Raising a lower bound with T1 and T2 operators, a few at a time: 6 electrons in 5 orbitals of OF⁺ at 1.20 Å, with one electron removed

OF⁺, with its nuclei 1.20 Å apart along z. We keep 6 electrons in 5 localized ROHF/cc-pVTZ orbitals of the triplet, and freeze the other 10. Filled in the mean field: 1 = πx(O–F), 2 = σ(O–F). Half filled: 3 = πx*(O–F), 4 = πy*(O–F). Empty: 5 = σ*(O–F).

Let a_p and b_p remove an up and a down electron from orbital p, and E_pq = a_p†a_q + b_p†b_q. Then H = Σ h_pq E_pq + ½ Σ (pq|rs) (E_pq E_rs − δ_qr E_ps) is defined by these rounded integrals, with h_pq = h_qp and (pq|rs) = (qp|rs) = (rs|pq). Any others are set to zero. That can drop small repulsion integrals, apart from their mean field, which we add to h. With that and the rounding, this H is only a model of the active space. Energies are in millihartree.
h11 = −4402, h22 = −5485, h33 = −4094, h44 = −4149, h55 = −4047, h13 = −40, h25 = 93
(11|11) = 830, (11|22) = 723, (11|33) = 519, (11|44) = 494, (11|55) = 681, (22|22) = 967, (22|33) = 666, (22|44) = 666, (22|55) = 834, (33|33) = 814, (33|44) = 737, (33|55) = 660, (44|44) = 814, (44|55) = 660, (55|55) = 791
(12|12) = 57, (13|13) = 114, (14|14) = 10, (15|15) = 34, (23|23) = 28, (24|24) = 28, (25|25) = 239, (34|34) = 38, (35|35) = 38, (45|45) = 38
(11|13) = −140, (11|25) = −164, (22|13) = −11, (22|25) = −35, (33|13) = 116, (33|25) = 135, (44|13) = 96, (44|25) = 135, (55|13) = −12, (55|25) = −27
(12|15) = −26, (12|23) = 10, (12|35) = 32, (13|25) = 131, (14|34) = 10, (15|23) = 18, (23|35) = 25, (24|45) = 25

Here we take one electron away, and keep the same orbitals and geometry.

E₀ is the lowest energy of this finite-basis H for 5 electrons with total spin 3/2. ⟨H⟩ is linear in the moments γ_pq = ⟨E_pq⟩ and Γ(pq|rs) = ⟨E_pq E_rs⟩ − δ_qr γ_ps, the spin-free one- and two-electron reduced density matrices (RDMs). As H is real, we can take the state to be real, with γ_pq = γ_qp and Γ(pq|rs) = Γ(rs|pq) = Γ(qp|sr). Minimizing ⟨H⟩ over all values of the moments that meet a chosen set of necessary conditions is a semidefinite program, and gives a lower bound (the variational 2-RDM method, or bootstrap).

Our operators are the excitations E_pq, the triplet excitations M_pq = √6 b_p†a_q, the singlet pairs S_pq = b_q a_p + b_p a_q, the triplet pairs T_pq = √6 a_q a_p, the hole pairs S† and T†, and c_p = √2 a_p and c†. The square roots only clear fractions. Averaging a state over all directions of its spin leaves γ and Γ unchanged, so we always do so, for trial states too. Then γ and Γ determine the averages of our operators' products, through ⟨a_p†a_q⟩ = γ_pq/2, ⟨a_p†b_r†b_s a_q⟩ = [2Γ(pq|rs) + Γ(ps|rq)]/6 and ⟨a_p†a_r†a_s a_q⟩ = [Γ(pq|rs) − Γ(ps|rq)]/6, and the same with a and b exchanged.

The N-representability conditions that we impose are:
- Sum rules, two for the number of electrons and one for the total spin: Σ γ_pp = 5, Σ_r Γ(pq|rr) = 4γ_pq and Σ Γ(pq|qp) = −10.
- The square O†O has ⟨O†O⟩ ≥ 0 for every real combination O of the operators in a chosen basis, so that their moment matrix ⟨A†B⟩ is positive semidefinite. It has a block for each type of operator, and the constant 1 counts as type E. Complete blocks give the P (S, T), Q (S†, T†) and G (E, M) conditions.

For a cubic operator O, the three-body terms cancel in the anticommutator {O†, O} = O†O + OO†, which we take as its square. So ⟨{O†, O}⟩ ≥ 0 is one more condition on the same moments (Erdahl). Cubic operators in the basis get blocks of their own, with entries ⟨{A†, B}⟩. The blocks Ec and Ma hold the products E_pq c_r (spin 1/2) and M_pq a_r (spin 3/2), and if complete they give the T2 condition. Sc and Ta hold S_pq c_r (spin 1/2) and T_pq a_r (spin 3/2), and give T1. Not all are independent, as S_pq c_r + S_qr c_p + S_rp c_q = 0. As in the T2′ condition, block Ec can also take linear operators L′ and L″, through ⟨(O + L′)†(O + L′) + (O + L″)(O + L″)†⟩ ≥ 0.

This H is small enough to diagonalize, so we do that first. To make a trial state, we take the main kets of the exact lowest state, and optimize and round their amplitudes. This trial state, which we don't normalize, gives an upper bound. In its kets, pq creates the singlet pair a_p†b_q† + a_q†b_p†, pp creates a_p†b_p†, and a lone p creates a_p†.
ψ = 200|22 1 3 4⟩ − 16|25 1 3 4⟩ − 16|55 1 3 4⟩ − 8|11 2 4 5⟩ − 5|13 2 4 5⟩ − 5|45 1 2 3⟩ + 3|33 2 4 5⟩
Its energy is U ≈ −17113.562, and its correlation energy, counted from the determinant of its most occupied natural orbitals, is 24. The orbitals hold 1.00, 1.97, 1.00, 1.00 and 0.03 electrons. By the gap we mean U minus the lower bound, and by a gain or loss a rise or fall of the lower bound. We also use E₀ to judge our progress and decide when to stop.

We start with every linear and quadratic operator in the basis. The bound is then −17121.55.

At each step we look for single operators or small groups that would rule out the current minimizer, and shortlist them, mainly by cheap estimates that use ψ. We try each candidate by solving again, and keep the one that raises the bound most per operator. Those that we show or work through are picked afterwards: the winner, and a sample that favours large gains and violations. Choices are made before rounding, and ties or very near ties are broken arbitrarily. Gains, losses and computed bounds follow from the rounded gaps, so a very small gain or loss shows as zero. Moments, matrix entries, weights and other diagnostics are each rounded from unrounded values, so they can disagree in the last digits, or show as zero when small. Numbers are computed in floating point unless they are called proved. Proved bounds are rounded outwards, and the windows between them come from the printed numbers, as do percentages. By the minimizer we mean the optimal moments, taken near their analytic centre if they aren't unique.

The dual solution is a certificate: it writes ⟨H⟩ as the bound plus nonnegative terms, such as weighted squares. A term's slack is its value in ψ, so the slacks add up to the gap and show where the bound, or ψ, falls short. In a tight certificate, an operator's square can therefore have a large weight only if the operator nearly annihilates ψ. A certificate's split into squares isn't unique, so squares that we quote in different places can come from different splits. If a square averages to −v at the minimizer, forcing it up to zero should raise the bound by about kv²/2, where k is its stiffness. A new operator often gains more than that, since it allows other squares too. One extra solve gives the stiffness of every square: 1/k = gᵀ(∇²Φ)⁻¹g, where g is the gradient of that average with respect to the independent moments, and Φ = −μ Σ log det is the interior-point solver's barrier, summed over the blocks and scalar inequalities, at the central path's point with μ = gap/200.

Step 1. The gap is 7.99. We try 22 candidates, and show 9.
Slack in each block or other part of the certificate, leaving out any that rounds to zero: E 2.6, M 1.7, S 2.2, S† 1.1, T† 0.4.
add | lowest eigenvector of the enlarged matrix | eigenvalue −v | eigenvector's square in ψ | k | kv²/2 | gain
E15c2 | E15c2 | −0.018 | 0.014 | 6200 | 1.0 | 0.73
E32c5 | E32c5 | −0.021 | 0.0077 | 5600 | 1.2 | 0.76
E42c5 | E42c5 | −0.026 | 0.0059 | 6600 | 2.2 | 1.04
E42c5, E45c2 | 0.8 E42c5 − 0.6 E45c2 | −0.052 | 0.0013 | 2200 | 3.0 | 1.83
S12c5, S15c2 | 0.8 S15c2 − 0.6 S12c5 | −0.047 | 0.0035 | 3400 | 3.8 | 2.08
S12c5, S25c1 | 0.9 S12c5 + 0.5 S25c1 | −0.018 | 0.0015 | 20000 | 3.2 | 2.08
S24c5 | S24c5 | −0.026 | 0.0059 | 6500 | 2.2 | 1.05
S24c5, S45c2 | 0.8 S24c5 − 0.6 S45c2 | −0.052 | 0.0013 | 2300 | 3.1 | 1.86
S45c2, S55c4 | S45c2 + 0.08 S55c4 | −0.014 | 0.014 | 6100 | 0.60 | 0.60
We keep S24c5, which takes three electrons from σ(O–F), πy*(O–F) and σ*(O–F).

Step 2. The gap is 6.94. We try 22 candidates, and show 11.
(a) The minimizer has Γ(15|51) = −0.038 (−0.020 in ψ; coefficient 34 in ⟨H⟩, counting every term with this moment) and Γ(12|21) = −0.998 (−0.983 in ψ; coefficient 57 in ⟨H⟩). For A = E15c2, B = E12c5 and C = E35c5,
⟨{A†, A}⟩ = 2γ11 − Γ(11|22) + 2Γ(15|51) + Γ(22|55) = −0.02
⟨{A†, B}⟩ = −γ11 − Γ(12|21) − Γ(15|51) + Γ(25|52) = 0.037, ⟨{B†, B}⟩ = 2γ11 − Γ(11|55) + 2Γ(12|21) + Γ(22|55) = 0.01
⟨{A†, C}⟩ = −Γ(12|53) − Γ(13|52) = 0.05, ⟨{B†, C}⟩ = Γ(12|53) = −0.06, ⟨{C†, C}⟩ = γ33 − Γ(33|55) + Γ(55|55) = 0.97
So O = A − 0.8B − 0.1C has ⟨{O†, O}⟩ = −0.083, against 0.0011 in ψ.
Adding E12c5, E15c2 and E35c5 would give the enlarged matrix the lowest eigenvalue −0.049, whose eigenvector's square has stiffness 3500, which suggests a gain of 4.2. They gain 2.10, and separately they gain 0.00, 0.64 and 0.00.
(b) The minimizer has Γ(15|51) = −0.038 (−0.020 in ψ; coefficient 34 in ⟨H⟩) and Γ(12|21) = −0.998 (−0.983 in ψ; coefficient 57 in ⟨H⟩). For A = E15c2 and B = E12c5,
⟨{A†, A}⟩ = 2γ11 − Γ(11|22) + 2Γ(15|51) + Γ(22|55) = −0.016
⟨{A†, B}⟩ = −γ11 − Γ(12|21) − Γ(15|51) + Γ(25|52) = 0.037, ⟨{B†, B}⟩ = 2γ11 − Γ(11|55) + 2Γ(12|21) + Γ(22|55) = 0.01
So O = A − 0.7B has ⟨{O†, O}⟩ = −0.063, against 0.0052 in ψ.
Adding E12c5 and E15c2 would give eigenvalue −0.043 and stiffness 3600, so we expect 3.3. They gain 1.79, and separately they gain 0.00 and 0.64.
(c) The minimizer has Γ(15|51) = −0.038 (−0.020 in ψ; coefficient 34 in ⟨H⟩) and γ11 = 1.014 (1.001 in ψ). For A = S15c2 and B = S12c5,
⟨{A†, A}⟩ = 4 − 2γ11 − 2γ22 − 2γ55 + Γ(11|22) + 2Γ(11|55) + 2Γ(15|51) + Γ(22|55) = −0.016
⟨{A†, B}⟩ = −2 + γ11 + γ22 + γ55 − Γ(11|22) − Γ(11|55) − Γ(12|21) − Γ(15|51) + Γ(25|52) = 0.037, ⟨{B†, B}⟩ = 4 − 2γ11 − 2γ22 − 2γ55 + 2Γ(11|22) + Γ(11|55) + 2Γ(12|21) + Γ(22|55) = 0.01
So O = A − 0.7B has ⟨{O†, O}⟩ = −0.063, against 0.0052 in ψ.
Adding S12c5 and S15c2 would give eigenvalue −0.043 and stiffness 3700, so we expect 3.4. They gain 1.88, and separately they gain 0.00 and 0.64.
Gains from other candidates: E15c2 → 0.64; S12c5 and S25c1 → 1.88; S15c2 → 0.64; S22c4 → 0.11; S22c5 → 0.03; S23c5 → 0.68; S25c4 → 0.81; S45c2 → 0.81.
We keep S12c5 and S15c2. Since S12c5 takes an electron from the nearly empty σ*(O–F), and its adjoint puts an electron into the nearly full σ(O–F), both nearly annihilate ψ, and its square averages to only 0.023 there. The new certificate has S12c5 in the square of S15c2 − 0.91 S12c5, with weight 30, and its cross terms with S12c5 supply 55 of the coefficient 57 of Γ(12|21) in ⟨H⟩.

Step 3. The gap is 5.06. We try 29 candidates, and show 10.
(a) The minimizer has γ11 = 1.009 (1.001 in ψ) and γ55 = 0.040 (0.033 in ψ). For A = S15c2, B = S12c5 and C = S25c3,
⟨{A†, A}⟩ = 4 − 2γ11 − 2γ22 − 2γ55 + Γ(11|22) + 2Γ(11|55) + 2Γ(15|51) + Γ(22|55) = 0.015
⟨{A†, B}⟩ = −2 + γ11 + γ22 + γ55 − Γ(11|22) − Γ(11|55) − Γ(12|21) − Γ(15|51) + Γ(25|52) = 0.017, ⟨{B†, B}⟩ = 4 − 2γ11 − 2γ22 − 2γ55 + 2Γ(11|22) + Γ(11|55) + 2Γ(12|21) + Γ(22|55) = 0.018
⟨{A†, C}⟩ = γ13 + Γ(12|23) − Γ(13|55) − Γ(15|53) = −0.017, ⟨{B†, C}⟩ = γ13 − Γ(12|23) − Γ(13|22) + Γ(15|53) = 0.017, ⟨{C†, C}⟩ = 4 − 2γ22 − 2γ33 − 2γ55 + Γ(22|33) + 2Γ(22|55) + 2Γ(25|52) + Γ(33|55) = 0.07
So O = A − 0.9B + 0.4C has ⟨{O†, O}⟩ = −0.016, against 0.0024 in ψ.
Adding S25c3 would give eigenvalue −0.0079 and stiffness 10000, so we expect 0.31. It gains 0.32.
(b) The minimizer has γ55 = 0.040 (0.033 in ψ) and Γ(45|54) = −0.022 (−0.010 in ψ; coefficient 38 in ⟨H⟩). For A = S24c5 and B = S25c4,
⟨{A†, A}⟩ = 4 − 2γ22 − 2γ44 − 2γ55 + 2Γ(22|44) + Γ(22|55) + 2Γ(24|42) + Γ(44|55) = 0
⟨{A†, B}⟩ = −2 + γ22 + γ44 + γ55 − Γ(22|44) − Γ(22|55) − Γ(24|42) − Γ(25|52) + Γ(45|54) = −0.028, ⟨{B†, B}⟩ = 4 − 2γ22 − 2γ44 − 2γ55 + Γ(22|44) + 2Γ(22|55) + 2Γ(25|52) + Γ(44|55) = 0.07
So O = A + 0.4B has ⟨{O†, O}⟩ = −0.011, against 0.0007 in ψ.
Adding S25c4 would give eigenvalue −0.010 and stiffness 18000, so we expect 0.90. It gains 0.77.
(c) The minimizer has γ33 = 0.991 (0.999 in ψ) and Γ(35|53) = −0.021 (−0.009 in ψ; coefficient 38 in ⟨H⟩). For A = E32c5 and B = E35c2,
⟨{A†, A}⟩ = 2γ33 + Γ(22|55) + 2Γ(23|32) − Γ(33|55) = −0.013
⟨{A†, B}⟩ = −γ33 − Γ(23|32) + Γ(25|52) − Γ(35|53) = 0.032, ⟨{B†, B}⟩ = 2γ33 − Γ(22|33) + Γ(22|55) + 2Γ(35|53) = 0.01
So O = A − 0.7B has ⟨{O†, O}⟩ = −0.053, against 0.0077 in ψ.
Adding E32c5 and E35c2 would give eigenvalue −0.034 and stiffness 2500, so we expect 1.4. They gain 0.90, and separately they gain 0.34 and 0.00.
Gains from other candidates: E32c5 → 0.34; S11c3 → 0.01; S22c3 → 0.34; S22c5 → 0.03; S23c5 → 0.65; S23c5 and S35c2 → 1.37; S45c2 → 0.77.
We keep S25c4, which takes three electrons from σ(O–F), πy*(O–F) and σ*(O–F).

Step 4. The gap is 4.29. We try 26 candidates, and show 8.
(a) The minimizer has Γ(22|33) = 1.948 (1.966 in ψ) and γ55 = 0.039 (0.033 in ψ). For A = S23c5 and B = S35c2,
⟨{A†, A}⟩ = 4 − 2γ22 − 2γ33 − 2γ55 + 2Γ(22|33) + Γ(22|55) + 2Γ(23|32) + Γ(33|55) = −0.013
⟨{A†, B}⟩ = −2 + γ22 + γ33 + γ55 − Γ(22|33) − Γ(23|32) + Γ(25|52) − Γ(33|55) − Γ(35|53) = 0.030, ⟨{B†, B}⟩ = 4 − 2γ22 − 2γ33 − 2γ55 + Γ(22|33) + Γ(22|55) + 2Γ(33|55) + 2Γ(35|53) = 0.02
So O = A − 0.6B has ⟨{O†, O}⟩ = −0.042, against 0.0056 in ψ.
Adding S23c5 and S35c2 would give eigenvalue −0.036 and stiffness 4200, so we expect 2.7. They gain 1.47, and separately they gain 0.82 and 0.16.
(b) The minimizer has Γ(22|33) = 1.948 (1.966 in ψ) and γ55 = 0.039 (0.033 in ψ). For A = S23c5,
⟨{A†, A}⟩ = 4 − 2γ22 − 2γ33 − 2γ55 + 2Γ(22|33) + Γ(22|55) + 2Γ(23|32) + Γ(33|55) = −0.013
So O = A has ⟨{O†, O}⟩ = −0.013, against 0.0077 in ψ.
Adding S23c5 would give eigenvalue −0.019 and stiffness 11000, so we expect 2.0. It gains 0.82.
Gains from other candidates: E12c2, E32c5 and E35c2 → 1.27; S22c5 → 0.06; S23c5, S35c2 and S55c1 → 1.71; S34c1 → 0.01; S44c5 → 0.12; S55c1 → 0.19.
We keep S23c5, which takes three electrons from σ(O–F), πx*(O–F) and σ*(O–F). Since S23c5 takes an electron from the nearly empty σ*(O–F), and its adjoint puts an electron into the nearly full σ(O–F), both nearly annihilate ψ, and its square averages to only 0.0077 there. The new certificate has S23c5 in the square of S23c5 + 0.33 S12c5 − 0.022 S15c2, with weight 46, and its cross terms with S23c5 supply −62 of the coefficient −80 of γ13 in ⟨H⟩.

Step 5. The gap is 3.47. We try 26 candidates.
Slack by part: E 0.86, M 0.69, S 1.09, S† 0.39, Sc 0.44.
Terms with most slack, taking at most one from each block: the square of M25 − 0.08 M52 + 0.06 M55 − 0.05 M13 + … with weight 278 has 0.7; the square of S35 + 0.12 S23 + 0.03 S12 − 0.03 S15 with weight 90 has 0.7.
As a check, we then solve for each operator not yet in block Sc, with these gains: S11c2 → 0.00; S11c3 → 0.08; S11c4 → 0.00; S11c5 → 0.00; S12c3 → 0.00; S12c4 → 0.00; S13c2 → 0.00; S13c4 → 0.00; S13c5 → 0.00; S14c2 → 0.00; S14c3 → 0.06; S14c5 → 0.00; S15c3 → 0.00; S15c4 → 0.00; S22c1 → 0.06; S22c3 → 0.39; S22c4 → 0.21; S22c5 → 0.06; S23c1 → 0.00; S23c4 → 0.00; S24c1 → 0.00; S24c3 → 0.00; S25c1 → 0.00; S25c3 → 0.65; S33c1 → 0.05; S33c2 → 0.00; S33c4 → 0.00; S33c5 → 0.00; S34c1 → 0.05; S34c2 → 0.00; S34c5 → 0.00; S35c1 → 0.00; S35c2 → 0.65; S35c4 → 0.00; S44c1 → 0.00; S44c2 → 0.00; S44c3 → 0.00; S44c5 → 0.05; S45c1 → 0.00; S45c2 → 0.00; S45c3 → 0.00; S55c1 → 0.09; S55c2 → 0.00; S55c3 → 0.20; S55c4 → 0.21.
The best of these is also the best of our candidates. We keep S25c3, which takes three electrons from σ(O–F), πx*(O–F) and σ*(O–F).

Step 6. The gap is 2.820. We try 23 candidates, and show 8.
(a) The minimizer has Γ(45|54) = −0.017 (−0.010 in ψ; coefficient 38 in ⟨H⟩) and γ55 = 0.038 (0.033 in ψ). For A = S24c5, B = S25c4 and C = S55c4,
⟨{A†, A}⟩ = 4 − 2γ22 − 2γ44 − 2γ55 + 2Γ(22|44) + Γ(22|55) + 2Γ(24|42) + Γ(44|55) = 0.0104
⟨{A†, B}⟩ = −2 + γ22 + γ44 + γ55 − Γ(22|44) − Γ(22|55) − Γ(24|42) − Γ(25|52) + Γ(45|54) = −0.0255, ⟨{B†, B}⟩ = 4 − 2γ22 − 2γ44 − 2γ55 + Γ(22|44) + 2Γ(22|55) + 2Γ(25|52) + Γ(44|55) = 0.062
⟨{A†, C}⟩ = 2γ25 − 2Γ(24|45) − 2Γ(25|44) − 2Γ(25|55) = −0.077, ⟨{B†, C}⟩ = −4γ25 + 2Γ(25|44) + 4Γ(25|55) = 0.378, ⟨{C†, C}⟩ = 8 − 4γ44 − 8γ55 + 4Γ(44|55) + 4Γ(55|55) = 3.92
So O = A + 0.6B − 0.04C has ⟨{O†, O}⟩ = −0.0036, against 0.0030 in ψ.
Adding S55c4 would give eigenvalue −0.0026 and stiffness 68000, so we expect 0.23. It gains 0.254.
(b) The minimizer has Γ(45|54) = −0.017 (−0.010 in ψ; coefficient 38 in ⟨H⟩) and Γ(24|45) = 0.023 (0.043 in ψ; coefficient 50 in ⟨H⟩). For A = S25c4, B = S24c5, C = S22c4 and D = S55c4,
⟨{A†, A}⟩ = 4 − 2γ22 − 2γ44 − 2γ55 + Γ(22|44) + 2Γ(22|55) + 2Γ(25|52) + Γ(44|55) = 0.062
⟨{A†, B}⟩ = −2 + γ22 + γ44 + γ55 − Γ(22|44) − Γ(22|55) − Γ(24|42) − Γ(25|52) + Γ(45|54) = −0.0255, ⟨{B†, B}⟩ = 4 − 2γ22 − 2γ44 − 2γ55 + 2Γ(22|44) + Γ(22|55) + 2Γ(24|42) + Γ(44|55) = 0.010
⟨{A†, C}⟩ = −4γ25 + 4Γ(22|25) + 2Γ(25|44) = −0.378, ⟨{B†, C}⟩ = 2γ25 − 2Γ(22|25) + 2Γ(24|45) = 0.08, ⟨{C†, C}⟩ = 8 − 8γ22 − 4γ44 + 4Γ(22|22) + 4Γ(22|44) = 3.92
⟨{A†, D}⟩ = −4γ25 + 2Γ(25|44) + 4Γ(25|55) = 0.378, ⟨{B†, D}⟩ = 2γ25 − 2Γ(24|45) − 2Γ(25|44) − 2Γ(25|55) = −0.08, ⟨{C†, D}⟩ = 4Γ(25|25) = −0.68, ⟨{D†, D}⟩ = 8 − 4γ44 − 8γ55 + 4Γ(44|55) + 4Γ(55|55) = 3.92
So O = A + 0.8B + 0.07C − 0.07D has ⟨{O†, O}⟩ = −0.015, against 0.0002 in ψ.
Adding S22c4 and S55c4 would give eigenvalue −0.0094 and stiffness 19000, so we expect 0.84. They gain 0.473, and separately they gain 0.252 and 0.254.
Gains from other candidates: E24c4 → 0.005; S11c3 → 0.117; S33c1 → 0.113; S34c1 → 0.112; S44c5 → 0.005; S55c1 → 0.241.
We keep S55c4, which takes three electrons from πy*(O–F) and σ*(O–F). The new certificate has S55c4 in the square of S24c5 + 0.51 S25c4 − 0.03 S55c4, with weight 107, and its cross terms with S55c4 supply 13 of the coefficient 50 of Γ(24|45) in ⟨H⟩.

Step 7. The gap is 2.566. We try 23 candidates, and show 9.
Terms with most slack: the square of M25 − 0.07 M52 + 0.07 M55 − 0.05 M13 + … with weight 281 has 0.7; the square of E25 − 0.86 E11 + 0.43 E13 + 1.78 + … with weight 315 has 0.35.
(a) The minimizer has γ55 = 0.037 (0.033 in ψ) and Γ(35|53) = −0.013 (−0.009 in ψ; coefficient 38 in ⟨H⟩). For A = S25c3, B = S23c5, C = S22c3 and D = S55c3,
⟨{A†, A}⟩ = 4 − 2γ22 − 2γ33 − 2γ55 + Γ(22|33) + 2Γ(22|55) + 2Γ(25|52) + Γ(33|55) = 0.0629
⟨{A†, B}⟩ = −2 + γ22 + γ33 + γ55 − Γ(22|33) − Γ(22|55) − Γ(23|32) − Γ(25|52) + Γ(35|53) = −0.0220, ⟨{B†, B}⟩ = 4 − 2γ22 − 2γ33 − 2γ55 + 2Γ(22|33) + Γ(22|55) + 2Γ(23|32) + Γ(33|55) = 0.009
⟨{A†, C}⟩ = −4γ25 + 4Γ(22|25) + 2Γ(25|33) = −0.383, ⟨{B†, C}⟩ = 2γ25 − 2Γ(22|25) + 2Γ(23|35) = 0.090, ⟨{C†, C}⟩ = 8 − 8γ22 − 4γ33 + 4Γ(22|22) + 4Γ(22|33) = 3.91
⟨{A†, D}⟩ = −4γ25 + 2Γ(25|33) + 4Γ(25|55) = 0.376, ⟨{B†, D}⟩ = 2γ25 − 2Γ(23|35) − 2Γ(25|33) − 2Γ(25|55) = −0.087, ⟨{C†, D}⟩ = 4Γ(25|25) = −0.67, ⟨{D†, D}⟩ = 8 − 4γ33 − 8γ55 + 4Γ(33|55) + 4Γ(55|55) = 3.92
So O = A + 0.7B + 0.07C − 0.07D has ⟨{O†, O}⟩ = −0.0075, against 0.00091 in ψ.
Adding S22c3 and S55c3 would give eigenvalue −0.012 and stiffness 7900, so we expect 0.57. They gain 0.585, and separately they gain 0.234 and 0.094.
(b) For A = E24c4,
⟨{A†, A}⟩ = γ22 − Γ(22|44) + Γ(44|44) = −0.0036
So O = A has ⟨{O†, O}⟩ = −0.0036, against 0 in ψ.
Adding E24c4 would give eigenvalue −0.0036 and stiffness 11000, so we expect 0.071. It gains 0.075.
(c) The minimizer has γ55 = 0.037 (0.033 in ψ). For A = S44c5,
⟨{A†, A}⟩ = 8 − 8γ44 − 4γ55 + 4Γ(44|44) + 4Γ(44|55) = −0.015
So O = A has ⟨{O†, O}⟩ = −0.015, against 0 in ψ.
Adding S44c5 would give eigenvalue −0.015 and stiffness 640, so we expect 0.072. It gains 0.076.
Gains from other candidates: S11c3 → 0.061; S14c3 → 0.066; S22c1 and S55c1 → 0.409; S22c3 → 0.234; S22c5 → 0.072; S55c1 → 0.209.
We keep S22c3 and S55c3. To see why S25c3 and S22c3 go together, note that S25c3|25 1 3 4⟩ = S22c3|22 1 3 4⟩ and S25c3|45 1 2 3⟩ = 0.5 S22c3|22 1 3 4⟩. In ψ, |25 1 3 4⟩, |45 1 2 3⟩ and |22 1 3 4⟩ have amplitudes −16, −5 and 200, so they cancel in S25c3 + 0.092 S22c3. Its square averages to 0.028 in ψ, against 0.067 for S25c3 alone. The new certificate has S22c3 in the square of S25c3 + 0.35 S23c5 + 0.31 S12c5 − 0.18 S15c2 + 0.09 S22c3 + …, with weight 87, and its cross terms with S22c3 supply 15 of the coefficient 64 of Γ(12|53) in ⟨H⟩.

Step 8. The gap is 1.981. We try 24 candidates, and show 7.
Slack by part: E 0.80, M 0.47, S 0.08, S† 0.37, Sc 0.26.
(a) The minimizer has Γ(24|45) = 0.028 (0.043 in ψ; coefficient 50 in ⟨H⟩) and γ55 = 0.0361 (0.0330 in ψ). For A = S25c4, B = S24c5, C = S22c4 and D = S55c4,
⟨{A†, A}⟩ = 4 − 2γ22 − 2γ44 − 2γ55 + Γ(22|44) + 2Γ(22|55) + 2Γ(25|52) + Γ(44|55) = 0.0639
⟨{A†, B}⟩ = −2 + γ22 + γ44 + γ55 − Γ(22|44) − Γ(22|55) − Γ(24|42) − Γ(25|52) + Γ(45|54) = −0.0224, ⟨{B†, B}⟩ = 4 − 2γ22 − 2γ44 − 2γ55 + 2Γ(22|44) + Γ(22|55) + 2Γ(24|42) + Γ(44|55) = 0.009
⟨{A†, C}⟩ = −4γ25 + 4Γ(22|25) + 2Γ(25|44) = −0.383, ⟨{B†, C}⟩ = 2γ25 − 2Γ(22|25) + 2Γ(24|45) = 0.087, ⟨{C†, C}⟩ = 8 − 8γ22 − 4γ44 + 4Γ(22|22) + 4Γ(22|44) = 3.92
⟨{A†, D}⟩ = −4γ25 + 2Γ(25|44) + 4Γ(25|55) = 0.382, ⟨{B†, D}⟩ = 2γ25 − 2Γ(24|45) − 2Γ(25|44) − 2Γ(25|55) = −0.086, ⟨{C†, D}⟩ = 4Γ(25|25) = −0.66, ⟨{D†, D}⟩ = 8 − 4γ44 − 8γ55 + 4Γ(44|55) + 4Γ(55|55) = 3.91
So O = A + 0.7B + 0.07C − 0.07D has ⟨{O†, O}⟩ = −0.0084, against 0.00004 in ψ.
Adding S22c4 would give eigenvalue −0.0055 and stiffness 19000, so we expect 0.29. It gains 0.226.
(b) The minimizer has Γ(15|32) = 0.008 (0.000 in ψ; coefficient 36 in ⟨H⟩) and Γ(12|35) = −0.008 (0.000 in ψ; coefficient 64 in ⟨H⟩). For A = S11c3, B = S15c2 and C = S12c5,
⟨{A†, A}⟩ = 8 − 8γ11 − 4γ33 + 4Γ(11|11) + 4Γ(11|33) = 0.001
⟨{A†, B}⟩ = 2Γ(15|32) = 0.015, ⟨{B†, B}⟩ = 4 − 2γ11 − 2γ22 − 2γ55 + Γ(11|22) + 2Γ(11|55) + 2Γ(15|51) + Γ(22|55) = 0.017
⟨{A†, C}⟩ = 2Γ(12|35) = −0.016, ⟨{B†, C}⟩ = −2 + γ11 + γ22 + γ55 − Γ(11|22) − Γ(11|55) − Γ(12|21) − Γ(15|51) + Γ(25|52) = 0.013, ⟨{C†, C}⟩ = 4 − 2γ11 − 2γ22 − 2γ55 + 2Γ(11|22) + Γ(11|55) + 2Γ(12|21) + Γ(22|55) = 0.02
So O = A − 0.7B + 0.6C has ⟨{O†, O}⟩ = −0.035, against 0.0031 in ψ.
Adding S11c3 would give eigenvalue −0.021 and stiffness 3000, so we expect 0.66. It gains 0.202.
Gains from other candidates: E41c2 → 0.007; E42c5, E43c1 and E45c2 → 0.169; S14c3 → 0.192; S22c5 → 0.079; S33c1 → 0.191.
We keep S22c4, which takes three electrons from σ(O–F) and πy*(O–F). Note that S25c4|25 1 3 4⟩ = S22c4|22 1 3 4⟩ and S25c4|45 1 2 3⟩ = 0.5 S22c4|22 1 3 4⟩. In ψ, |25 1 3 4⟩, |45 1 2 3⟩ and |22 1 3 4⟩ have amplitudes −16, −5 and 200, so they cancel in S25c4 + 0.092 S22c4. Its square averages to 0.028 in ψ, against 0.067 for S25c4 alone. The new certificate has S22c4 in the square of S25c4 + 0.68 S24c5 − 0.07 S55c4 + 0.07 S22c4, with weight 51, and its cross terms with S22c4 supply 9.4 of the coefficient 50 of Γ(24|45) in ⟨H⟩.

Step 9. The gap is 1.755. We try 23 candidates, and show 9.
Terms with most slack: the square of M25 − 0.09 M52 − 0.05 M55 − 0.05 M13 + … with weight 278 has 0.39; the square of S12† − 0.12 S15† − 0.08 S23† + 0.03 S35† with weight 46 has 0.37.
(a) The minimizer has Γ(15|32) = 0.008 (0.000 in ψ; coefficient 36 in ⟨H⟩) and Γ(12|35) = −0.008 (0.000 in ψ; coefficient 64 in ⟨H⟩). For A = S11c3, B = S15c2 and C = S12c5,
⟨{A†, A}⟩ = 8 − 8γ11 − 4γ33 + 4Γ(11|11) + 4Γ(11|33) = 0.001
⟨{A†, B}⟩ = 2Γ(15|32) = 0.015, ⟨{B†, B}⟩ = 4 − 2γ11 − 2γ22 − 2γ55 + Γ(11|22) + 2Γ(11|55) + 2Γ(15|51) + Γ(22|55) = 0.016
⟨{A†, C}⟩ = 2Γ(12|35) = −0.016, ⟨{B†, C}⟩ = −2 + γ11 + γ22 + γ55 − Γ(11|22) − Γ(11|55) − Γ(12|21) − Γ(15|51) + Γ(25|52) = 0.013, ⟨{C†, C}⟩ = 4 − 2γ11 − 2γ22 − 2γ55 + 2Γ(11|22) + Γ(11|55) + 2Γ(12|21) + Γ(22|55) = 0.02
So O = A − 0.7B + 0.6C has ⟨{O†, O}⟩ = −0.035, against 0.0031 in ψ.
Adding S11c3 would give eigenvalue −0.021 and stiffness 3400, so we expect 0.75. It gains 0.204.
(b) The minimizer has Γ(15|32) = 0.008 (0.000 in ψ; coefficient 36 in ⟨H⟩). For A = S34c1 and B = S24c5,
⟨{A†, A}⟩ = 4 − 2γ11 − 2γ33 − 2γ44 + Γ(11|33) + Γ(11|44) + 2Γ(33|44) + 2Γ(34|43) = 0.000
⟨{A†, B}⟩ = Γ(15|32) = 0.0077, ⟨{B†, B}⟩ = 4 − 2γ22 − 2γ44 − 2γ55 + 2Γ(22|44) + Γ(22|55) + 2Γ(24|42) + Γ(44|55) = 0.005
So O = A − 0.7B has ⟨{O†, O}⟩ = −0.0083, against 0.0029 in ψ.
Adding S34c1 would give eigenvalue −0.0077 and stiffness 24000, so we expect 0.71. It gains 0.195.
(c) For A = E24c4,
⟨{A†, A}⟩ = γ22 − Γ(22|44) + Γ(44|44) = −0.0027
So O = A has ⟨{O†, O}⟩ = −0.0027, against 0 in ψ.
Adding E24c4 would give eigenvalue −0.0027 and stiffness 5000, so we expect 0.018. It gains 0.024.
Gains from other candidates: E14c5 → 0.013; E51c1 → 0.005; S14c3 → 0.196; S22c1 → 0.165; S33c1 → 0.195; S44c5 → 0.024.
We keep S11c3, which takes three electrons from πx(O–F) and πx*(O–F). The new certificate has S11c3 in the square of S23c5 + 0.46 S25c3 + 0.33 S15c2 − 0.3 S11c3 + …, with weight 98.

Step 10. The gap is 1.551. We try 27 candidates, and show 8.
(a) The minimizer has Γ(12|51) = 0.113 (0.096 in ψ; coefficient −52 in ⟨H⟩) and γ55 = 0.0355 (0.0330 in ψ). For A = S12c5, B = S22c1 and C = S55c1,
⟨{A†, A}⟩ = 4 − 2γ11 − 2γ22 − 2γ55 + 2Γ(11|22) + Γ(11|55) + 2Γ(12|21) + Γ(22|55) = 0.0231
⟨{A†, B}⟩ = 2γ25 + 2Γ(12|51) − 2Γ(22|25) = 0.255, ⟨{B†, B}⟩ = 8 − 4γ11 − 8γ22 + 4Γ(11|22) + 4Γ(22|22) = 3.89
⟨{A†, C}⟩ = 2γ25 − 2Γ(11|25) − 2Γ(12|51) − 2Γ(25|55) = −0.259, ⟨{B†, C}⟩ = 4Γ(25|25) = −0.65, ⟨{C†, C}⟩ = 8 − 4γ11 − 8γ55 + 4Γ(11|55) + 4Γ(55|55) = 3.94
So O = A − 0.06B + 0.06C has ⟨{O†, O}⟩ = −0.0057, against 0.0030 in ψ.
Adding S22c1 and S55c1 would give eigenvalue −0.0090 and stiffness 5900, so we expect 0.24. They gain 0.229, and separately they gain 0.095 and 0.092.
(b) The minimizer has Γ(11|55) = 0.045 (0.034 in ψ) and Γ(15|15) = −0.004 (0.000 in ψ; coefficient 34 in ⟨H⟩). For A = E51c1, B = E11c5 and C = E44c5,
⟨{A†, A}⟩ = γ55 + Γ(11|11) − Γ(11|55) = −0.0023
⟨{A†, B}⟩ = −2Γ(15|15) = 0.007, ⟨{B†, B}⟩ = 2γ11 + 2Γ(11|11) = 2.021
⟨{A†, C}⟩ = 0, ⟨{B†, C}⟩ = 2Γ(11|44) = 2.005, ⟨{C†, C}⟩ = 2γ44 + 2Γ(44|44) = 1.999
So O = A − 0.4B + 0.4C has ⟨{O†, O}⟩ = −0.0063, against 0.0023 in ψ.
Adding E11c5, E44c5 and E51c1 would give eigenvalue −0.0051 and stiffness 6200, so we expect 0.081. They gain 0.059, and separately they gain 0.000, 0.000 and 0.012.
(c) The minimizer has γ55 = 0.0355 (0.0330 in ψ). For A = S44c5,
⟨{A†, A}⟩ = 8 − 8γ44 − 4γ55 + 4Γ(44|44) + 4Γ(44|55) = −0.009
So O = A has ⟨{O†, O}⟩ = −0.0090, against 0 in ψ.
Adding S44c5 would give eigenvalue −0.0088 and stiffness 210, so we expect 0.008. It gains 0.015.
Gains from other candidates: S11c2 and S55c2 → 0.065; S22c1 → 0.095; S33c5 → 0.002; S34c5 → 0.023; S55c1 → 0.092.
We keep S22c1 and S55c1. Note that S12c5|25 1 3 4⟩ = −0.5 S22c1|22 1 3 4⟩ and S12c5|13 2 4 5⟩ = −0.5 S22c1|22 1 3 4⟩. In ψ, |25 1 3 4⟩, |13 2 4 5⟩ and |22 1 3 4⟩ have amplitudes −16, −5 and 200, so they cancel in S12c5 − 0.052 S22c1. Its square averages to 0.011 in ψ, against 0.023 for S12c5 alone. The new certificate has S22c1 in the square of S12c5 − 0.7 S15c2 + 0.53 S25c3 − 0.03 S22c1 + …, with weight 39, and its cross terms with S22c1 supply −8.1 of the coefficient −52 of Γ(12|51) in ⟨H⟩.

Step 11. The gap is 1.322. We try 27 candidates, and show 8.
Slack by part: E 0.64, M 0.32, S 0.07, S† 0.19, Sc 0.10.
(a) The minimizer has Γ(11|55) = 0.047 (0.034 in ψ). For A = E51c1,
⟨{A†, A}⟩ = γ55 + Γ(11|11) − Γ(11|55) = −0.0043
So O = A has ⟨{O†, O}⟩ = −0.0043, against 0.0018 in ψ.
Adding E51c1 would give eigenvalue −0.0043 and stiffness 33000, so we expect 0.31. It gains 0.111.
(b) For A = S14c2, B = S34c5 and C = S15c4,
⟨{A†, A}⟩ = 4 − 2γ11 − 2γ22 − 2γ44 + Γ(11|22) + 2Γ(11|44) + 2Γ(14|41) + Γ(22|44) = −0.003
⟨{A†, B}⟩ = Γ(13|25) = −0.002, ⟨{B†, B}⟩ = 4 − 2γ33 − 2γ44 − 2γ55 + 2Γ(33|44) + Γ(33|55) + 2Γ(34|43) + Γ(44|55) = −0.005
⟨{A†, C}⟩ = γ25 − Γ(11|25) − Γ(12|51) + Γ(24|45) = −0.074, ⟨{B†, C}⟩ = γ13 − Γ(13|44) − Γ(13|55) − Γ(14|43) − Γ(15|53) = −0.01, ⟨{C†, C}⟩ = 4 − 2γ11 − 2γ44 − 2γ55 + Γ(11|44) + 2Γ(11|55) + 2Γ(15|51) + Γ(44|55) = 1.00
So O = A + 0.5B + 0.1C has ⟨{O†, O}⟩ = −0.012, against 0.0061 in ψ.
Adding S14c2, S15c4 and S34c5 would give eigenvalue −0.010 and stiffness 5700, so we expect 0.29. They gain 0.238, and separately they gain 0.029, 0.000 and 0.129.
(c) The minimizer has Γ(33|55) = 0.025 (0.032 in ψ) and γ55 = 0.0353 (0.0330 in ψ). For A = S34c5,
⟨{A†, A}⟩ = 4 − 2γ33 − 2γ44 − 2γ55 + 2Γ(33|44) + Γ(33|55) + 2Γ(34|43) + Γ(44|55) = −0.0048
So O = A has ⟨{O†, O}⟩ = −0.0048, against 0.0018 in ψ.
Adding S34c5 would give eigenvalue −0.0048 and stiffness 17000, so we expect 0.20. It gains 0.129.
Gains from other candidates: E14c5 → 0.088; E24c4 → 0.012; E41c2 → 0.084; S11c2 → 0.108; S33c5 → 0.044.
We keep S34c5, which takes three electrons from πx*(O–F), πy*(O–F) and σ*(O–F).

Step 12. The gap is 1.193. We try 25 candidates, and show 7.
Terms with most slack: the square of M25 − 0.09 M52 − 0.08 M55 + 0.07 M22 + … with weight 257 has 0.32; the square of E25 − 0.7 E11 + 0.46 E13 + 1.67 + … with weight 385 has 0.29; the square of S14† + 0.21 S34† with weight 47 has 0.09.
add | eigenvector | −v | in ψ | k | kv²/2 | gain
E12c4, E14c5 | E14c5 + 0.07 E12c4 | −0.0056 | 0.0042 | 2400 | 0.038 | 0.087
S11c2, S35c1, S55c2 | 0.8 S11c2 + 0.6 S55c2 − 0.05 S35c1 | −0.012 | 0.0040 | 1900 | 0.14 | 0.063
S12c4 | S34c5 − 0.03 S12c4 | −0.0010 | 0.0017 | 83000 | 0.042 | 0.033
S14c2 | 0.8 S34c5 + 0.6 S14c2 | −0.0013 | 0.0033 | 15000 | 0.013 | 0.033
S14c2, S15c4, S34c2 | 0.9 S14c2 − 0.3 S34c2 + 0.3 S34c5 + 0.08 S15c4 | −0.0064 | 0.0039 | 3000 | 0.061 | 0.141
S24c1 | S34c5 + 0.03 S24c1 | −0.00095 | 0.0016 | 85000 | 0.038 | 0.030
S44c5 | S44c5 | −0.0039 | 0 | 170 | 0.001 | 0.001
We keep S14c2, S15c4 and S34c2. The new certificate has S15c4 in the square of S34c5 + 0.99 S14c2 − 0.27 S34c2 + 0.09 S15c4, with weight 27, and its cross terms with S15c4 supply −4.7 of the coefficient −24 of Γ(13|55) in ⟨H⟩.

Step 13. The gap is 1.052. We try 28 candidates, and show 11.
(a) For A = S33c2 and B = S35c1,
⟨{A†, A}⟩ = 8 − 4γ22 − 8γ33 + 4Γ(22|33) + 4Γ(33|33) = −0.001
⟨{A†, B}⟩ = 2Γ(12|53) = −0.093, ⟨{B†, B}⟩ = 4 − 2γ11 − 2γ33 − 2γ55 + Γ(11|33) + Γ(11|55) + 2Γ(33|55) + 2Γ(35|53) = 1.02
So O = A + 0.1B has ⟨{O†, O}⟩ = −0.0094, against 0.0012 in ψ.
Adding S33c2 and S35c1 would give eigenvalue −0.0091 and stiffness 580, so we expect 0.024. They gain 0.023, and separately they gain 0.000 and 0.000.
(b) The minimizer has Γ(44|55) = 0.028 (0.033 in ψ) and γ55 = 0.0350 (0.0330 in ψ). For A = S44c5,
⟨{A†, A}⟩ = 8 − 8γ44 − 4γ55 + 4Γ(44|44) + 4Γ(44|55) = −0.017
So O = A has ⟨{O†, O}⟩ = −0.017, against 0 in ψ.
Adding S44c5 would give eigenvalue −0.017 and stiffness 3300, so we expect 0.48. It gains 0.130.
(c) The minimizer has Γ(44|55) = 0.028 (0.033 in ψ) and γ55 = 0.0350 (0.0330 in ψ). For A = S14c5 and B = S34c5,
⟨{A†, A}⟩ = 4 − 2γ11 − 2γ44 − 2γ55 + 2Γ(11|44) + Γ(11|55) + 2Γ(14|41) + Γ(44|55) = 0.0010
⟨{A†, B}⟩ = −2γ13 + 2Γ(13|44) + Γ(13|55) + 2Γ(14|43) = −0.0025, ⟨{B†, B}⟩ = 4 − 2γ33 − 2γ44 − 2γ55 + 2Γ(33|44) + Γ(33|55) + 2Γ(34|43) + Γ(44|55) = 0.0013
So O = A + 0.9B has ⟨{O†, O}⟩ = −0.0024, against 0.0033 in ψ.
Adding S14c5 would give eigenvalue −0.0014 and stiffness 8800, so we expect 0.009. It gains 0.009.
Gains from other candidates: E12c4 and E14c5 → 0.090; E14c5 → 0.011; E24c4 → 0.128; E34c5 → 0.034; E41c2 → 0.009; S13c2 and S35c1 → 0.180; S33c2 → 0.000; S35c4 → 0.023.
We keep S44c5, which takes three electrons from πy*(O–F) and σ*(O–F).

In tables, O combines the new operators, and perhaps some already in the basis, so that its square has a negative average at the minimizer.

Steps 14 to 18, showing only what we keep:
step | gap | add | O | ⟨{O†, O}⟩ | in ψ | gain
14 | 0.922 | S35c4 | S14c2 + 0.5 S34c5 + 0.07 S15c4 − 0.03 S35c4 | −0.00077 | 0.0042 | 0.038
15 | 0.884 | S13c2, S15c3, S33c2 | S13c2 − 0.5 S33c2 + 0.1 S15c3 | −0.0078 | 0.0034 | 0.098
16 | 0.786 | S11c2 | S13c2 − 0.9 S11c2 | −0.0039 | 0.0010 | 0.044
17 | 0.742 | S33c5 | S13c2 + 0.4 S33c5 + 0.07 S15c3 | −0.00069 | 0.0030 | 0.045
18 | 0.697 | S55c2 | S55c2 + 0.6 S11c2 | −0.0042 | 0.0026 | 0.022

Step 19. The gap is 0.675. We try 17 candidates, and show 5.
Slack by part: E 0.08, M 0.20, S 0.03, S† 0.02, Sc 0.35.
Terms with most slack: the square of M25 − 0.09 M52 − 0.09 M55 + 0.07 M22 + … with weight 225 has 0.20; the square of S14c2 + 0.35 S34c5 − 0.12 S34c2 + 0.07 S15c4 + … with weight 46 has 0.19; the square of E25 − 0.52 E11 − 0.23 E55 + 0.89 + … with weight 454 has 0.07.
Gains from some candidates: E54c4 → 0.005; S12c3 → 0.018; S13c5 → 0.014; S44c2 → 0.006; S44c3 → 0.000.
A larger group can help where its members can't. So when progress is slow, we may also add many of a block's operators at once, and repeatedly drop those that the certificate needs least. Of the groups along the way that are small enough for one step (never over 14) and keep over 15% of the gain that the pruning starts with, we take the one that gains most per operator. Blocks that are hardly violated or lack fewer than four operators are left out. A dash means that the operators added gain too little to be worth pruning, or that pruning left no such group. In block Ec the pruning starts from only 64 of the missing operators.
block | lowest eigenvalue if complete | missing operators | gain from all | group left by pruning | its gain | per operator
Ec | −0.0067 | 135 | 0.537 | – | – | –
Sc | −0.0029 | 25 | 0.078 | S12c3, S13c5 | 0.039 | 0.020
We keep S12c3 and S13c5.

Step 20, showing only what we keep:
step | gap | add | O | ⟨{O†, O}⟩ | in ψ | gain
20 | 0.636 | S22c5 | S22c5 | −0.00073 | 0 | 0.014

At step 20 we also tried adding many operators at once and pruning them, but got no better small group. With 28 operators added, the bound is −17114.184 and the gap is 0.622. We stop here, after trying one more step and undoing it, because its best candidate, S14c5, would gain only 0.006. Adding many operators at once and pruning them gives no better small group.

To judge what completing one block would gain, we can add up kv²/2 over the negative eigenvectors that it would have at the last minimizer:
block | lowest eigenvalue | Σ kv²/2 | gain
Ec | −0.0058 | 0.54 | 0.484
Ma | 0.0076 | 0 | 0.000
Sc | −0.0010 | 0.019 | 0.025
Ta | 0.0089 | 0 | 0.000
Completing every cubic block would leave a gap of 0.135.

To see which of the first 18 choices still matter, we take each out of the final basis in turn:
operators | gain when added | loss if removed now
S24c5 | 1.05 | 2.027
S12c5, S15c2 | 1.88 | 1.911
S25c4 | 0.77 | 1.091
S23c5 | 0.82 | 1.789
S25c3 | 0.65 | 0.921
S55c4 | 0.254 | 0.243
S22c3, S55c3 | 0.585 | 0.502
S22c4 | 0.226 | 0.243
S11c3 | 0.204 | 0.159
S22c1, S55c1 | 0.229 | 0.296
S34c5 | 0.129 | 0.007
S14c2, S15c4, S34c2 | 0.141 | 0.138
S44c5 | 0.130 | 0.000
S35c4 | 0.038 | 0.042
S13c2, S15c3, S33c2 | 0.098 | 0.144
S11c2 | 0.044 | 0.081
S33c5 | 0.045 | 0.005
S55c2 | 0.022 | 0.023

The sum-of-squares certificate for the conditions that we chose, rounded to rational numbers and verified in exact arithmetic, proves E₀ ≥ −17114.184. These are some of its main squares:
weight | operator | slack
484 | E25 − 0.45 E11 − 0.45 E55 + 1.17 + … | 0.06
271 | S25† − 0.1 S55† − 0.07 S22† + 0.05 S13† + … | 0.01
235 | M25 − 0.09 M52 − 0.08 M55 + 0.07 M22 + … | 0.19
130 | S23c5 + 0.52 S25c3 − 0.13 S11c3 + 0.05 S12c5 + … | 0.03
128 | S24c5 + 0.53 S25c4 + … | 0.0004
40 | S12c5 − 0.84 S15c2 + 0.1 S11c3 + 0.07 S25c3 + … | 0.04
Note that M25|55 1 3 4⟩ = −M52|22 1 3 4⟩. These kets have amplitudes −16 and 200 in ψ, so they cancel in M25 − 0.08 M52. Its square averages to 0.0079 in ψ, against 0.045 for M25 alone.

With the trial state, we have proved −17114.184 ≤ E₀ ≤ −17113.561, a window of 0.623, or 2.6% of ψ's correlation energy. Our earlier diagonalization gave E₀ ≈ −17113.601, so the lower bound is off by 0.583 and the upper by 0.040.